Bound states of a waveguide link with two leads

↑ · ·
A B C
↓ · ·

The lettered columns are 2, 1 and 1 wide, and the row is 1 high. Each arrow continues its row or column to infinity. With hard walls, bound the eigenvalues λₙ of −∇² below the continuum.

Bounds are rounded outwards (lower ones down, upper ones up). Gaps and binding energies come from the printed numbers.

The leads are 2 wide, so the continuum's edge is π²/4 = 2.467401. Cutting off the leads and separating these pieces, with Neumann conditions on all sides that aren't entirely wall, can only lower any level that lies below the edge:

piece | size | hard on | levels/π²
A | 2×1 | left | (1/4)² + 0 = 1/16; too high: (3/4)² + 0 = 9/16
BC | 2×1 | right, bottom, top | too high: (1/4)² + 1 = 17/16

With one value below 1/4, at most one level lies there. Hard walls around ABC give 17/16, too high to show binding.

Cut each lead off. A hard wall at the cut raises the levels. A Robin wall with the coefficient κ = √(t − ε), where t is that lead's threshold, can only lower any level that lies below the energy ε. With ε at the edge, finite elements (Lehmann–Goerisch from below, Ritz from above) bracket the count:

lead kept, in widths | Robin levels ≥ | hard levels ≤ | count | time
0 | 1.982, 7.558 | 10.49 | 0 to 1 | 0.8 s
1/2 | 2.320, 3.554 | 3.276 | 0 to 1 | 0.4 s
3/2 | 2.394, 2.668 | 2.537 | 0 to 1 | 0.4 s

Putting ε at the level gives the lower bound below, and trial tails that decay at the rate κ give the upper one. Binding is the edge minus the upper bound.

n | κ | lower | upper | binding/edge | gap/binding
1 | 0.1992 | 2.42766 | 2.42771 | 1.61% | 0.13%

So exactly one level lies below the edge, and the hard walls miss it. The maps give the trial probabilities in percent (uncertified).

n = 1, with 82% in the leads:
18 <1 <1